A rotor, row by row in Fourier space

(a) A particle on a ring has H = (p − 1/4)² + V on 2π-periodic functions, with p = −i d/dθ and V = −cos θ − (1/2) cos 2θ. Enclose its lowest energy E₀.
(b) As in (a), with V = −2 cos θ − (1/2) cos 2θ.
(c) As in (a), with V = −4 cos θ − (1/2) cos 2θ.

Bounds are rounded outwards (lower ones down, upper ones up). Gaps and percentages come from the rounded numbers as printed.

(a) On e^(inθ), H has the diagonal dₙ = (n − 1/4)², with −1/2 at distance 1 and −1/4 at distance 2. For weights wₙ > 0, 2|ab| ≤ ta² + b²/t with t = wₘ/wₙ on each link shows that H ≥ E if (dₙ − E)wₙ ≥ Σ|Hₙₘ|wₘ, summed over m ≠ n, in every row. Start from w = 1 and raise the weights to the least integers that work.

For E = −2/3 the weights are 3, 7, 5, 2 at n = −1, …, 2:
  n = −1: (107/48)·3 = 107/16 ≥ (1/2)(1 + 7) + (1/4)(1 + 5) = 11/2
  n = 0: (35/48)·7 = 245/48 ≥ (1/2)(3 + 5) + (1/4)(1 + 2) = 19/4
  n = 1: (59/48)·5 = 295/48 ≥ (1/2)(7 + 2) + (1/4)(3 + 1) = 11/2
  n = 2: (179/48)·2 = 179/24 ≥ (1/2)(5 + 1) + (1/4)(7 + 1) = 5
Further out w = 1, the left side is at least 275/48 and the right at most 4. So E₀ ≥ −2/3 > −0.667.

For E = −13/25 the weights are 2, 7, 20, 13, 4 at n = −2, …, 2:
  n = −2: (2233/400)·2 = 2233/200 ≥ (1/2)(1 + 7) + (1/4)(1 + 20) = 37/4
  n = −1: (833/400)·7 = 5831/400 ≥ (1/2)(2 + 20) + (1/4)(1 + 13) = 29/2
  n = 0: (233/400)·20 = 233/20 ≥ (1/2)(7 + 13) + (1/4)(2 + 4) = 23/2
  n = 1: (433/400)·13 = 5629/400 ≥ (1/2)(20 + 4) + (1/4)(7 + 1) = 14
  n = 2: (1433/400)·4 = 1433/100 ≥ (1/2)(13 + 1) + (1/4)(20 + 1) = 49/4
Further out w = 1, the left side is at least 3233/400 and the right at most 6. So E₀ ≥ −13/25 = −0.52.

The amplitudes 1, 4, 11, 7, 2 from n = −2 give E₀ ≤ [81/16 + 25 + 121/16 + 441/16 + 49/4 − (4 + 44 + 77 + 14) − (1/2)(11 + 28 + 22)]/(1 + 16 + 121 + 49 + 4) = −1473/3056 < −0.482.

So −0.520 ≤ E₀ ≤ −0.482, a gap of 3.8% of the zero-point energy (1.01). Numerically (uncertified) E₀ ≈ −0.4900. On the same scale the lower bounds −0.667 and −0.520 miss it by 18% and 3.0%, and the upper by 0.79%.

(b) On e^(inθ), H has the diagonal dₙ = (n − 1/4)², with −1 at distance 1 and −1/4 at distance 2.

For E = −3/2 the weights are 3, 5, 4, 2 at n = −1, …, 2:
  n = −1: (49/16)·3 = 147/16 ≥ (1 + 5) + (1/4)(1 + 4) = 29/4
  n = 0: (25/16)·5 = 125/16 ≥ (3 + 4) + (1/4)(1 + 2) = 31/4
  n = 1: (33/16)·4 = 33/4 ≥ (5 + 2) + (1/4)(3 + 1) = 8
  n = 2: (73/16)·2 = 73/8 ≥ (4 + 1) + (1/4)(5 + 1) = 13/2
Further out w = 1, the left side is at least 105/16 and the right at most 11/2. So E₀ ≥ −3/2 = −1.5.

For E = −13/10 the weights are 3, 8, 16, 12, 4 at n = −2, …, 2:
  n = −2: (509/80)·3 = 1527/80 ≥ (1 + 8) + (1/4)(1 + 16) = 53/4
  n = −1: (229/80)·8 = 229/10 ≥ (3 + 16) + (1/4)(1 + 12) = 89/4
  n = 0: (109/80)·16 = 109/5 ≥ (8 + 12) + (1/4)(3 + 4) = 87/4
  n = 1: (149/80)·12 = 447/20 ≥ (16 + 4) + (1/4)(8 + 1) = 89/4
  n = 2: (349/80)·4 = 349/20 ≥ (12 + 1) + (1/4)(16 + 1) = 69/4
Further out w = 1, the left side is at least 709/80 and the right at most 33/4. So E₀ ≥ −13/10 = −1.3.

The amplitudes 2, 7, 15, 11, 4, 1 from n = −2 give E₀ ≤ [81/4 + 1225/16 + 225/16 + 1089/16 + 49 + 121/16 − 2(14 + 105 + 165 + 44 + 4) − (1/2)(30 + 77 + 60 + 11)]/(4 + 49 + 225 + 121 + 16 + 1) = −1035/832 < −1.2439.

So −1.3000 ≤ E₀ ≤ −1.2439, a gap of 4.5% of the zero-point energy (1.25). Numerically (uncertified) E₀ ≈ −1.25169. On the same scale the lower bounds −1.5000 and −1.3000 miss it by 20% and 3.9%, and the upper by 0.62%.

(c) On e^(inθ), H has the diagonal dₙ = (n − 1/4)², with −2 at distance 1 and −1/4 at distance 2.

For E = −13/4 the weights are 2, 5, 8, 7, 3 at n = −2, …, 2:
  n = −2: (133/16)·2 = 133/8 ≥ 2(1 + 5) + (1/4)(1 + 8) = 57/4
  n = −1: (77/16)·5 = 385/16 ≥ 2(2 + 8) + (1/4)(1 + 7) = 22
  n = 0: (53/16)·8 = 53/2 ≥ 2(5 + 7) + (1/4)(2 + 3) = 101/4
  n = 1: (61/16)·7 = 427/16 ≥ 2(8 + 3) + (1/4)(5 + 1) = 47/2
  n = 2: (101/16)·3 = 303/16 ≥ 2(7 + 1) + (1/4)(8 + 1) = 73/4
Further out w = 1, the left side is at least 173/16 and the right at most 10. So E₀ ≥ −13/4 = −3.25.

For E = −47/16 the weights are 2, 6, 18, 31, 26, 11, 3 at n = −3, …, 3:
  n = −3: (27/2)·2 = 27 ≥ 2(1 + 6) + (1/4)(1 + 18) = 75/4
  n = −2: 8·6 = 48 ≥ 2(2 + 18) + (1/4)(1 + 31) = 48
  n = −1: (9/2)·18 = 81 ≥ 2(6 + 31) + (1/4)(2 + 26) = 81
  n = 0: 3·31 = 93 ≥ 2(18 + 26) + (1/4)(6 + 11) = 369/4
  n = 1: (7/2)·26 = 91 ≥ 2(31 + 11) + (1/4)(18 + 3) = 357/4
  n = 2: 6·11 = 66 ≥ 2(26 + 3) + (1/4)(31 + 1) = 66
  n = 3: (21/2)·3 = 63/2 ≥ 2(11 + 1) + (1/4)(26 + 1) = 123/4
Further out w = 1, the left side is at least 17 and the right at most 11. So E₀ ≥ −47/16 > −2.938.

The amplitudes 2, 6, 11, 9, 4, 1 from n = −2 give E₀ ≤ [81/4 + 225/4 + 121/16 + 729/16 + 49 + 121/16 − 4(12 + 66 + 99 + 36 + 4) − (1/2)(22 + 54 + 44 + 9)]/(4 + 36 + 121 + 81 + 16 + 1) = −11941/4144 < −2.881.

So −2.938 ≤ E₀ ≤ −2.881, a gap of 3.6% of the zero-point energy (1.60). Numerically (uncertified) E₀ ≈ −2.8959. On the same scale the lower bounds −3.250 and −2.938 miss it by 22% and 2.6%, and the upper by 0.93%.